Ground-state conditions that use the Hamiltonian: 6 electrons in 6 orbitals of methylglyoxal with its C2–O3 bond stretched to 2.60 Å

Methylglyoxal (C₃H₄O₂, SMILES CC(=O)C=O, with its heavy atoms numbered from the left), with its C2–O3 bond stretched from 1.20 to 2.60 Å. Bond lengths in Å: C2–C4 1.53. We keep 6 electrons in 6 localized RHF/6-31G orbitals, and freeze the other 32. Filled in the mean field: 1 = σ(C2–C4), 2 = p(O3), 3 = sp(C2). Empty: 4 = p′(O3), 5 = p(C2), 6 = σ*(C2–C4).

H = Σ h_pq E_pq + ½ Σ (pq|rs)(E_pq E_rs − δ_qr E_ps), where E_pq = a_p†a_q + b_p†b_q, and a and b annihilate up and down electrons. Our bounds are for this finite model, defined by these rounded integrals, with h_pq = h_qp, (pq|rs) = (qp|rs) = (rs|pq) and all others zero. Repulsion integrals under 3 were replaced by their mean field. All energies are in millihartree.
h11 = −2679, h22 = −2169, h33 = −2425, h44 = −2207, h55 = −2179, h66 = −1734, h12 = 2, h13 = −148, h14 = 18, h16 = −210, h23 = 1, h25 = −4, h26 = −5, h34 = 22, h36 = −56, h45 = 2, h46 = 9, h56 = 1
(11|11) = 700, (11|22) = 170, (11|33) = 416, (11|44) = 195, (11|55) = 482, (11|66) = 632, (22|22) = 794, (22|33) = 260, (22|44) = 697, (22|55) = 195, (22|66) = 173, (33|33) = 621, (33|44) = 302, (33|55) = 524, (33|66) = 436, (44|44) = 757, (44|55) = 227, (44|66) = 199, (55|55) = 606, (55|66) = 487, (66|66) = 619
(13|13) = 20, (14|14) = 3, (15|15) = 33, (16|16) = 154, (24|24) = 38, (34|34) = 46, (35|35) = 66, (36|36) = 31, (45|45) = 4, (46|46) = 3, (56|56) = 30
(11|13) = 14, (11|14) = 18, (11|16) = −10, (11|25) = 5, (11|34) = −62, (11|36) = 44, (11|46) = −6, (22|14) = −21, (22|16) = 17, (22|25) = −16, (22|26) = 5, (22|34) = 94, (22|36) = −5, (22|46) = 3, (33|13) = 23, (33|16) = 102, (33|25) = 5, (33|34) = −84, (33|36) = −5, (33|46) = 5, (44|14) = −22, (44|16) = 26, (44|25) = −13, (44|26) = 4, (44|34) = 96, (44|36) = −6, (44|46) = 4, (55|13) = 20, (55|14) = 7, (55|16) = 116, (55|25) = 7, (55|34) = −83, (55|36) = 7, (55|46) = 5, (66|13) = 10, (66|14) = 16, (66|25) = 5, (66|34) = −67, (66|36) = 32, (66|46) = −3
(13|14) = −5, (13|16) = 16, (13|34) = −6, (13|36) = 19, (13|46) = −5, (14|16) = −3, (14|34) = −5, (14|36) = −3, (15|35) = 26, (15|45) = −5, (15|56) = 30, (16|34) = −23, (16|36) = −9, (16|46) = 8, (23|24) = 8, (25|34) = −4, (35|45) = −16, (35|56) = 21, (36|46) = −8, (45|56) = −4

We want to raise a lower bound on the energy E of the lowest singlet by using that it is an eigenstate, and not just any state. The variational 2-RDM (two-electron reduced density matrix) lower bound, or bootstrap, is a semidefinite program. Its unknowns are the one- and two-body moments (expectation values), and it minimizes ⟨H⟩ under conditions that the true state meets. The moments that it finds, the minimizer, need not be those of any state. They can be taken real, and averaged over spin rotations. They obey the sum rules ⟨N⟩ = 6, ⟨E_pq N⟩ = 6⟨E_pq⟩ and ⟨S²⟩ = 0, with ⟨b_p†a_q S₊⟩ = 0 since S₊ = Σ a_p†b_p annihilates a singlet. The usual conditions are ⟨O†O⟩ ≥ 0 for every O that removes two electrons (the P condition), adds two (Q) or moves one (G), and each splits into a singlet and a triplet block by the spin of O. We first tried the removal, attachment and spin-flip conditions below on top of P, Q and G, with thresholds just under the exact ones, but together they closed under 1% of the gap. So, to give them more to do, we start with Q alone. At each step we try further conditions, going on to larger ones, up to a limit, if none gains much. We shortlist them by their results, and from that list keep the cheapest that gains at least three quarters as much as the best.

For orbital 1, say, n1 = E11, m1 = 2 − n1, q1 = n1 − 1, S1 is its spin, and z1, s1 and d1 project on zero, single and double occupation. A configuration lists the number of electrons in each orbital. The upper bound comes from a trial state, here the lowest singlet eigenvector, at −9178.401. Its main configurations, with their weights rounded down, are 211110 77.2%, 212010 15.6%, 112110 3.2%, 222000 1.4%, 210210 0.66%, 011112 0.52%. Numbers are computed in floating point unless they are called proved. Proved bounds are rounded outwards. Unproved energies and gains can be off by 1 in their last digit, as we round them so that they add up. Working uses the printed numbers, an expectation value given without working uses the unrounded moments, and a 0 may be a small number rounded.

If O takes the state into sectors whose energies are all at least E + Δ, then ⟨O†[H, O]⟩ ≥ Δ⟨O†O⟩. With O a combination of single annihilators (removal) or creators (attachment), this is a matrix condition on the two-body moments, as in the extended Koopmans theorem. For spin flips, O is a combination of the a_p†b_q, and we add the same inequality for O†, which cancels the three-body terms.

We need proved thresholds Δ. The trial state proves E ≤ −9178.400, and P, Q and G prove these bounds on the neighbouring sectors, all rounded outwards.
Removing an electron gives a doublet, at least −8832.763. So removal energies are at least −8832.763 − (−9178.400) ≥ 345.
Adding an electron gives a doublet, at least −9145.625. So attachment energies are at least −9145.625 − (−9178.400) ≥ 32.
Flipping a spin gives a triplet, at least −9208.779. So spin-flip energies are at least −9208.779 − (−9178.400) ≥ −31.

Step 1. Q alone gives −11791.473, which leaves a gap of 2613.072. We show a few of the moments, rounded, in units of 10⁻³. We mostly pick ones that differ a lot from the trial state's, or that a test below depends on.
moment | meaning | trial state | minimizer
d6 | σ*(C2–C4) doubly occupied | 6 | −1923
q5 | excess electrons in p(C2) | −20 | 1000
s5 | p(C2) singly occupied | 979 | 0
q4n6 | excess electrons in p′(O3) times electrons in σ*(C2–C4) | −3 | 7490
S4·S6 | spin correlation of p′(O3) and σ*(C2–C4) | −1 | −2137
E61 | an electron from σ(C2–C4) to σ*(C2–C4) | −18 | −459
E61E43 | electrons from σ(C2–C4) to σ*(C2–C4) and from sp(C2) to p′(O3) | 24 | 751
Against the trial state, the minimizer changes the terms of H that move no electrons by −2544.62. Among the others, it saves most on moving an electron from σ(C2–C4) to σ*(C2–C4) (−89.27), then two electrons from σ(C2–C4) and sp(C2) to p′(O3) and σ*(C2–C4) (−32.42).

The largest Δ at which each condition holds in the trial state is 385 for removal, 106 for attachment and 8 for spin flips, and in the minimizer 8, 689 and −1. That leaves out the eigenvectors of the right-hand side's matrix with eigenvalues under 0.0001.

At each step we search separately for broken removal, attachment and spin-flip inequalities, and reserve up to two numbered tests for them in this step, and up to one in each later step, even if other kinds of test promise more. To find the other numbered tests, we scan thousands of simple inequalities at the minimizer, and pick a few that it breaks, favouring short ones with a large estimated gain.

(1) This tests the energy of removing an electron from p(C2), with O = b5. We write out the commutator's largest terms, with the moments as plain numbers, and add the others last.
⟨O†[H, O]⟩ = ⟨−245.5 q3 − 245.5 q3q5 − 236 q5n6 − 236 n6 − 112.5 q4 − 112.5 q4q5 − 134.5 + …⟩ = −245.5(0.9206) − 245.5(0.9206) − 236(−0.9227) − 236(−0.9227) − 112.5(−1.9194) − 112.5(−1.9194) − 134.5 + (−272.65) ≈ 8.21
⟨O†O⟩ = ⟨½ + ½ q5⟩ = 1
With Δ = 345, ⟨O†[H, O]⟩ − Δ⟨O†O⟩ = 8.21 − 345(1) = −336.79, which is impossible. The trial state gives 19.86.

(2) An orbital that is empty or doubly occupied acts as a spin ½ (Anderson's pseudospin), which adding a pair flips. W = ¼[(n5 − 1)(n6 − 1) + (E56² + E65²)] is a product of the pseudospins of p(C2) and σ*(C2–C4). It is ¼ or −¾ if neither is singly occupied, and otherwise 0. So W ≥ −¾(1 − s6).
⟨¾(1 − s6) + W⟩ = ⟨¾ − ¼ q5 − ¾ n6 + (3/2) d6 + ¼ q5n6 + ½ E65²⟩ = 750 − ¼(1000) − ¾(−923) + (3/2)(−1923) + ¼(−923) + ½(0) = −1923, which is impossible. The trial state gives 752.

Erdahl's T1 condition is ⟨O†O + OO†⟩ ≥ 0 for any sum O of products of three annihilators. The three-body terms cancel. T2 is like T1, but for products of a creator followed by two annihilators. Three sets in braces give the orbitals for each of O's three factors. We can ask that a few orbitals have a positive reduced density matrix, with only the electron numbers and spins that the other orbitals can complete. Its higher moments are new unknowns, shared with any other condition on those orbitals.
A condition's cost is its number of Lagrange multipliers: one for an equation or inequality, and r(r + 1)/2 for each spin block with r rows, which makes 2034 for P, Q and G. Its least eigenvalue is that of its matrix at the current minimizer, in the moments' units, with a row for each distinct product of operators. Its gain is the rise in the bound when we add it and solve again. A density matrix has a row for each allowed state. Higher moments are chosen to make the least eigenvalue as large as possible, even where kept conditions share them.
condition | cost | least eigenvalue | gain
(1) alone | 1 | – | 319.061
T2 on {6}†{2}{3,4} | 13 | −2917 | 1457.234
density matrix of {5,6} | 15 | −481 | 1197.957
T1 on {6}{1,5}{5,6} | 16 | −1993 | 1445.680
removal energies ≥ 345 | 21 | – | 486.184
attachment energies ≥ 32 | 21 | – | 0.000
(2) for every choice of orbitals | 30 | – | 923.003
triplet P | 120 | −500 | 1486.178
singlet P | 231 | −1998 | 1666.701
singlet G | 666 | −5995 | 2576.027
spin-flip energies ≥ −31 | 666 | – | 0.000
triplet G | 666 | −2998 | 1708.911
We keep singlet G, and the gap falls to 37.045.

Step 2.
moment | meaning | trial state | minimizer
q5 | excess electrons in p(C2) | −20 | −300
S4·S5 | spin correlation of p′(O3) and p(C2) | −386 | −210
E61² | a pair from σ(C2–C4) to σ*(C2–C4) | −157 | −265
E32E54 | electrons from p(O3) to sp(C2) and from p′(O3) to p(C2) | 2 | 328
E52E43 | electrons from p(O3) to p(C2) and from sp(C2) to p′(O3) | 195 | 824

(3) This tests the energy of flipping a spin in p(O3), sp(C2), p′(O3) and p(C2), with O = 2 a2†b5 − a3†b4 + 2 a4†b3.
⟨[O†, [H, O]]⟩ = ⟨−2184.5 + 1198 s2 + 1344.5 s4 − 916 E52E43 + (4040/3) S2·S5 + 822 s5 + 1004.5 s3 + …⟩ = −2184.5 + 1198(0.851) + 1344.5(0.6355) − 916(0.8241) + (4040/3)(−0.5512) + 822(0.8431) + 1004.5(0.594) + 311.81 ≈ −206.22
⟨O†O + OO†⟩ = ⟨9/2 − 2 q2q5 − (5/2) q3q4 + (8/3) S2·S5 + (10/3) S3·S4 − (16/3) E42E53 − (8/3) E52E43 + (8/3) E32E54 + (4/3) E52E34 + 4 E43²⟩ = 0.3955
With Δ = −31, ⟨[O†, [H, O]]⟩ − Δ⟨O†O + OO†⟩ = −206.22 + 31(0.3955) ≈ −193.96, which is impossible. The trial state gives 642.62. Mixing in 193.96/836.58 ≈ 23% of the trial state would repair it, so alone it can close at most that much of the gap.

(4) An odd number of electrons in σ(C2–C4) and σ*(C2–C4) leaves a net spin. With Y = m1 − 2 q5 − n6 − 1 and T = S1 + S6, Y + 2Tz is odd, so its square is at least 1, and averaging over rotations gives 3Y² + 4T² ≥ 3.
⟨Y²⟩ = ⟨5 − m1 + 4 q5 + 3 n6 + 2 z1 − 4 s5 + 2 d6 − 4 m1q5 − 2 m1n6 + 4 q5n6⟩ = 5000 − 60 + 4(−300) + 3(22) + 2(20) − 4(843) + 2(8) − 4(8) − 2(51) + 4(13) = 408
⟨T²⟩ = ⟨¾ s1 + ¾ s6 + 2 S1·S6⟩ = ¾(20) + ¾(6) + 2(−8) = 3.5
⟨3Y² + 4T² − 3⟩ = 3(408) + 4(3.5) − 3000 = −1762, which is impossible. The trial state gives 38.

The stability condition is ⟨[O†, [H, O]]⟩ ≥ 0 for every combination O of the E_pq, which keeps N and S and so can't lower the energy.
To search for good orbitals for a type of condition, we estimate the gains of many choices, solve with up to three of the most promising, and list the best. Other candidates may just take the orbitals of a numbered test. In all we solve with 14 conditions, and list 12.
condition | cost | least eigenvalue | gain
(4) alone | 1 | – | 9.223
T1 on {1}{5}{5} | 1 | −76 | 7.319
(3) alone | 1 | – | 0.241
attachment energies ≥ 32 | 21 | – | 0.000
removal energies ≥ 345 | 21 | – | 0.000
T2 on {5}†{2,5}{3,4} | 46 | −99 | 3.474
(4) for every choice of orbitals | 60 | – | 9.223
triplet P | 120 | −4.8 | 1.651
singlet P | 231 | −103 | 15.962
stability condition | 666 | – | 0.000
triplet G | 666 | −164 | 10.396
spin-flip energies ≥ −31 | 666 | – | 1.288
The last addition has cut the gain of removal energies ≥ 345 from 486.184 to 0.000. We keep singlet P, and the gap falls to 21.083.

Step 3.
moment | meaning | trial state | minimizer
d6 | σ*(C2–C4) doubly occupied | 6 | 18
S2·S3 | spin correlation of p(O3) and sp(C2) | −374 | −216
S4·S5 | spin correlation of p′(O3) and p(C2) | −386 | −210
E61² | a pair from σ(C2–C4) to σ*(C2–C4) | −157 | −261
E52E43 | electrons from p(O3) to p(C2) and from sp(C2) to p′(O3) | 195 | 815

(5) This tests the energy of flipping a spin in p(O3), sp(C2), p′(O3) and p(C2), with O = 2 a2†b5 + a3†b3 + 2 a4†b3.
⟨[O†, [H, O]]⟩ = ⟨−1966 + 1198 s2 − (3160/3) E52E43 + (5632/3) S3·S4 + (4040/3) S2·S5 + 1098 s4 + 822 s5 + …⟩ = −1966 + 1198(0.8657) − (3160/3)(0.8147) + (5632/3)(−0.4524) + (4040/3)(−0.5939) + 1098(0.6875) + 822(0.8348) + 1761.13 ≈ −233.92
⟨O†O + OO†⟩ = ⟨4 + s3 − 2 q2q5 − 2 q3q4 + (8/3) S2·S5 + (8/3) S3·S4 − (4/3) E52 − (4/3) E52q3 − (8/3) E32E53 − 2 E43 + 4 E43m3 − (16/3) E42E53 − (8/3) E52E43⟩ = −0.725
With Δ = −31, ⟨[O†, [H, O]]⟩ − Δ⟨O†O + OO†⟩ = −233.92 + 31(−0.725) = −256.395, which is impossible. The trial state gives 557.2. So alone it can close at most 256.395/813.595 ≈ 32% of the gap.

(6) The spin of σ(C2–C4) can couple to σ*(C2–C4) only while that holds one electron, and S1·S6 is −¾ in a singlet and ¼ in a triplet. So S1·S6 ≥ −¾ s6.
⟨¾ s6 + S1·S6⟩ = ¾(−13) + (−4) = −13.75, which is impossible. The trial state gives 3.7. So alone it can close at most 13.75/17.45 ≈ 79% of the gap.

We solve with 13 conditions, and list 10.
condition | cost | least eigenvalue | gain
(5) alone | 1 | – | 0.259
(6) alone | 1 | – | 2.629
density matrix of {1,6} | 15 | −2.7 | 3.255
T1 on {5}{6}{1,3,6} | 18 | −9.9 | 5.101
removal energies ≥ 345 | 21 | – | 0.000
attachment energies ≥ 32 | 21 | – | 0.000
T2 on {1,3,4}†{2,5}{2,5} | 84 | −102 | 1.967
triplet P | 120 | −5.9 | 2.565
spin-flip energies ≥ −31 | 666 | – | 0.781
triplet G | 666 | −107 | 7.883
The last addition has raised the gain of triplet P from 1.651 to 2.565. We keep triplet G, and the gap falls to 13.200.

Step 4.
moment | meaning | trial state | minimizer
q5 | excess electrons in p(C2) | −20 | −191
s5 | p(C2) singly occupied | 979 | 802
q2q3 | excess electrons in p(O3) times excess electrons in sp(C2) | 14 | 159
q3q4 | excess electrons in sp(C2) times excess electrons in p′(O3) | −178 | −336
E61² | a pair from σ(C2–C4) to σ*(C2–C4) | −157 | −192
Against the trial state, the minimizer changes the terms of H that move no electrons by +1.90. Among the others, it saves most on moving a pair from σ(C2–C4) to σ*(C2–C4) (−5.45), then a pair from p(O3) to p′(O3) (−5.11), then a pair from sp(C2) to p′(O3) (−4.89).

(7) X = q3 + q4, the electrons in sp(C2) and p′(O3) less 2, takes integer values, so X² ≥ X.
⟨X⟩ = ⟨q3 + q4⟩ = 303 + (−191) = 112
⟨X²⟩ = ⟨2 − s3 − s4 + 2 q3q4⟩ = 2000 − 628 − 653 + 2(−336) = 47
⟨½X(X − 1)⟩ = ½(47) − ½(112) = −32.5, which is impossible. The trial state gives 2.

(8) W = ¼[(n2 − 1)(n3 − 1) + (E23² + E32²)] is a product of the pseudospins of p(O3) and sp(C2). It is ¼ or −¾ if neither is singly occupied, and otherwise 0. So W ≤ ¼(1 − s2).
⟨¼(1 − s2) − W⟩ = ⟨¼ − ¼ s2 − ¼ q2q3 − ½ E32²⟩ = 250 − ¼(840) − ¼(159) − ½(53) = −26.25, which is impossible. The trial state gives 1.3.

Braces limit O to some orbitals.
We solve with 23 conditions, and list 12. From a long list like this one we also drop some at random, but never the best of all.
condition | cost | least eigenvalue | gain
(8) alone | 1 | – | 0.852
(7) alone | 1 | – | 0.551
density matrix of {2,3} | 15 | −13 | 0.853
T1 on {5}{6}{1,3,6} | 18 | −6.3 | 1.940
attachment energies ≥ 32 | 21 | – | 0.000
removal energies ≥ 345 | 21 | – | 0.000
density matrix of {1,3,6} | 105 | −0.57 | 1.815
triplet P | 120 | −0.97 | 0.106
T2 on {2,3,4,6}†{5}{2,4} | 172 | −45 | 1.274
T1 on {1,3,5,6} | 220 | −10 | 4.050
T1 on {5}{1,2,3}{2,3,4,6} | 255 | −51 | 4.382
spin-flip energies ≥ −31 | 666 | – | 0.000
We keep T1 on {1,3,5,6}, and the gap falls to 9.150.

Step 5. The unit is now 10⁻⁴.
moment | meaning | trial state | minimizer
s3 | sp(C2) singly occupied | 7853 | 6631
q2q5 | excess electrons in p(O3) times excess electrons in p(C2) | −180 | −1394
S2·S3 | spin correlation of p(O3) and sp(C2) | −3741 | −2290
S4·S5 | spin correlation of p′(O3) and p(C2) | −3863 | −2323
E42² | a pair from p(O3) to p′(O3) | −87 | −1152

(9) X = −q2 − q5, or 2 less the electrons in p(O3) and p(C2), takes integer values, so X² ≥ X.
⟨X⟩ = ⟨−q2 − q5⟩ = −914 − (−1405) = 491
⟨X²⟩ = ⟨2 − s2 − s5 + 2 q2q5⟩ = 20000 − 8635 − 8537 + 2(−1394) = 40
⟨½X(X − 1)⟩ = ½(40) − ½(491) = −225.5, which is impossible. The trial state gives 17.3.

(10) W = 3 S3·S4 − 5 S3·S5 vanishes unless sp(C2) has an unpaired electron. If only orbital 4 has one too, W ≥ −9/4, and if only 5 has, W ≥ −5/4. If both have, W is −½ in the quartet and −3 or 4 in the doublets. So W ≥ −3 s3.
⟨3 s3 + 3 S3·S4 − 5 S3·S5⟩ = 3(6631) + 3(−4423) − 5(1762) = −2186, which is impossible. The trial state gives 1566.

We solve with 21 conditions, and list 12.
condition | cost | least eigenvalue | gain
(9) alone | 1 | – | 0.336
attachment energies ≥ 32 | 21 | – | 0.000
removal energies ≥ 345 | 21 | – | 0.000
T1 on {5}{2,3}{2,4} | 34 | −353 | 1.207
T2 on {2,3,4}†{5}{2,4} | 99 | −431 | 1.220
density matrix of {2,3,4} | 105 | −56 | 4.539
density matrix of {3,4,5} | 105 | −48 | 1.834
(10) for every choice of orbitals | 120 | – | 0.455
triplet P | 120 | −13 | 0.044
T1 on {2,3,4,5} | 220 | −569 | 2.335
T2 on {2,3,4}†{2,5}{4,5} | 276 | −447 | 1.352
spin-flip energies ≥ −31 | 666 | – | 0.000
We keep the density matrix of {2,3,4}, and the gap falls to 4.611.

How much does the threshold matter? The least removal energy, from the sectors' lowest eigenvalues, is 355.0. We impose the removal condition with several thresholds, valid or not.
Δ | bound at the start | with our other additions
295 | −11447.366 | −9183.012
345 | −11305.289 | −9183.012
390 | −11179.211 | −9183.010
405 | −11139.899 | −9181.221
485 | −10950.819 | −9148.416
From Δ = 485 on, a result lies above the trial state's −9178.401. So a threshold that is only guessed can give a false bound.

T2′ extends T2 by letting each of its two squares add its own single annihilators, on any of the same orbitals, to O.
Our five additions cost 1888. Leaving out each addition in turn would lose 70.022, 1.850, 2.066, 1.913 and 4.539. For comparison, P, Q and G leave 13.094 alone, or 2.741 with all of T2′.

For the conditions that we kept, the Lagrange multipliers write H as a constant plus terms with nonnegative expectation values (a sum-of-squares certificate, too long to print). Rounding them and the trial state, checking in exact arithmetic and rounding the result outwards proves −9183.013 ≤ E ≤ −9178.400.
Evaluating the certificate in the trial state shows where the remaining gap is, rounded so as to add up: 0.347 in Q, 1.795 in singlet G, 0.229 in singlet P, 1.424 in triplet G, 0.563 in T1 on {1,3,5,6} and 0.253 in the density matrix of {2,3,4}.